Bound states of a network with seven attractive vertices and two leads

The wires are AB, AC, BE, DG, EK, FI, HJ of length 1; AD, CF, DK, GH, JK of length 2. Half-infinite leads start at G and H. A continuous ψ has the energy ∫ψ′² + Σαψ(vertex)², with α = −3 at B, D, F and H; α = −2 at C, I and K; α = 0 at A and G; α = 2 at E and J. Count the levels λ = −κ² below the continuum, and bound them.

Bounds on λ and κ are rounded outwards (lower ones down, upper ones up), and for the supersolution κ coth κℓ is rounded down and κ/sinh κℓ up. Percentages and factors come from the printed bounds, and are rounded up.

For given vertex values, named after the vertices, the least energy is approached with ψ linear on the wires and nearly constant on the leads:

5A²/2 − B² − C²/2 − D² + 4E² − 3F²/2 + 3G²/2 − 3H²/2 − I² + 7J²/2 − 2AB − 2AC − AD − 2BE − CF − 2DG − DK − 2EK − 2FI − GH − 2HJ − JK
= −(I + F)² − (1/2)(F + C)² − (B + A + E)² + 5(E + A/5 − K/5)² + (3/2)(G − 2D/3 − H/3)² − (5/3)(H + D/5 + 3J/5)² + (41/10)(J + 2D/41 − 5K/41)² − (66/41)(D + 41A/132 + 13K/44)² − (53/440)(K − 153A/53)² + (709/159)(A − 159C/709)² − (159/709)C².

With seven negative squares, there are exactly seven negative levels.

Cutting every wire at its midpoint lowers all levels, and forcing ψ = 0 at a vertex's neighbours raises the lowest. Either way, each attractive vertex is left at the centre of a star, whose κ solves one equation.

vertex | cut star | pinned star
B | κ[2 tanh(κ/2)] = 3, κ ≤ 1.981 | κ[2 coth(κ)] = 3, κ ≥ 1.28
C | κ[tanh(κ/2) + tanh(κ)] = 2, κ ≤ 1.362 | κ[coth(κ) + coth(2κ)] = 2, κ ≥ 0.742
D | κ[tanh(κ/2) + 2 tanh(κ)] = 3, κ ≤ 1.305 | κ[coth(κ) + 2 coth(2κ)] = 3, κ ≥ 0.828
F | κ[tanh(κ/2) + tanh(κ)] = 3, κ ≤ 1.803 | κ[coth(κ) + coth(2κ)] = 3, κ ≥ 1.4
H | κ[1 + tanh(κ/2) + tanh(κ)] = 3, κ ≤ 1.249 | κ[1 + coth(κ) + coth(2κ)] = 3, κ ≥ 0.854
I | κ[tanh(κ/2)] = 2, κ ≤ 2.4 | κ[coth(κ)] = 2, κ ≥ 1.91
K | κ[tanh(κ/2) + 2 tanh(κ)] = 2, κ ≤ 1.005 | unbound: Σ1/ℓ = 2 ≥ 2

So −5.76 ≤ λ₁ ≤ −3.64.

For given vertex values, the least energy plus κ²∫ψ² is a quadratic form. Its matrix Q has the diagonal α + κ×(leads) + Σκ coth κℓ and the off-diagonals −κ/sinh κℓ. At κ = 2.14, (κ coth κℓ, κ/sinh κℓ) is (2.200, 0.511) for ℓ = 1; (2.140, 0.060) for ℓ = 2. Rounded down and applied to (1, 1, 1, 1, 1, 9, 1, 1, 23, 1, 1), Q gives

A: 6.540×1 − 0.511×(1 + 1) − 0.060×1 = 5.458
B: 1.400×1 − 0.511×(1 + 1) = 0.378
C: 2.340×1 − 0.511×1 − 0.060×9 = 1.289
D: 3.480×1 − 0.060×(1 + 1) − 0.511×1 = 2.849
E: 6.400×1 − 0.511×(1 + 1) = 5.378
F: 1.340×9 − 0.060×1 − 0.511×23 = 0.247
G: 6.480×1 − 0.511×1 − 0.060×1 = 5.909
H: 3.480×1 − 0.060×1 − 0.511×1 = 2.909
I: 0.200×23 − 0.511×9 = 0.001
J: 6.340×1 − 0.511×1 − 0.060×1 = 5.769
K: 4.480×1 − 0.060×(1 + 1) − 0.511×1 = 3.849

Such a positive vector with no negative row (a supersolution) makes Q positive semidefinite, so λ₁ ≥ −4.5796. In general Q has one negative pivot for each level below −κ². Take the pivots from A to K.

At κ = 2.137 they are 6.53, 1.35, 2.29, 3.47, 6.20, 1.33, 6.40, 3.47, 0.0012, 6.26, 4.43, and at 2.136 the negative one is I's −0.00022, so −4.5668 ≤ λ₁ ≤ −4.5624.
At κ = 1.445 they are 4.68, 0.119, 0.854, 1.51, 0.304, −0.015, 4.26, 1.51, 32.4, 4.72, 0.594, and at 1.444 the negative ones are F's −0.043 and K's −0.25, so −2.0881 ≤ λ₂ ≤ −2.0851.
At κ = 1.002 they are 3.67, −0.569, 0.224, 0.371, 5.45, −1.02, 1.40, 0.301, 0.013, 1.63, 0.216, and at 1.001 the negative ones are B's −0.57, F's −1.0 and K's −0.20, so −1.0041 ≤ λ₃ ≤ −1.0020.
At κ = 0.98 they are 3.62, −0.600, 0.187, 0.316, 5.29, −1.16, 0.984, 0.220, −0.103, 1.31, 0.063, and at 0.979 the negative ones are B's −0.60, F's −1.2, I's −0.11 and K's −0.019, so −0.9604 ≤ λ₄ ≤ −0.9584.
At κ = 0.915 they are 3.49, −0.689, 0.079, 0.140, 4.12, −2.70, −1.78, 0.194, −0.310, 0.949, 0.095, and at 0.914 the negative ones are B's −0.69, F's −2.8, G's −1.9, I's −0.32 and K's −0.10, so −0.8373 ≤ λ₅ ≤ −0.8353.
At κ = 0.432 they are 2.74, −1.22, −0.566, −0.730, 5.03, −0.971, 3.41, −0.945, 0.025, 4.66, 0.0077, and at 0.431 the negative ones are B's −1.2, C's −0.57, D's −0.73, F's −0.97, H's −0.95 and K's −0.0021, so −0.18663 ≤ λ₆ ≤ −0.18576.
At κ = 0.23 they are 2.57, −1.35, −0.721, −0.953, 4.88, −1.12, 2.82, −1.30, −0.110, 4.31, 0.00049, and at 0.229 the negative ones are B's −1.3, C's −0.72, D's −0.95, F's −1.1, H's −1.3, I's −0.11 and K's −0.00056, so −0.05290 ≤ λ₇ ≤ −0.05244.

Against those upper bounds, κ² of the deepest cut stars overstates the binding energies by at most 27%, 89%, a factor of 3.3, 94%, a factor of 2.1, a factor of 8.4 and a factor of 20, and the supersolution, with κ set just above the numerical ground state's, overstates the first by at most 0.38%.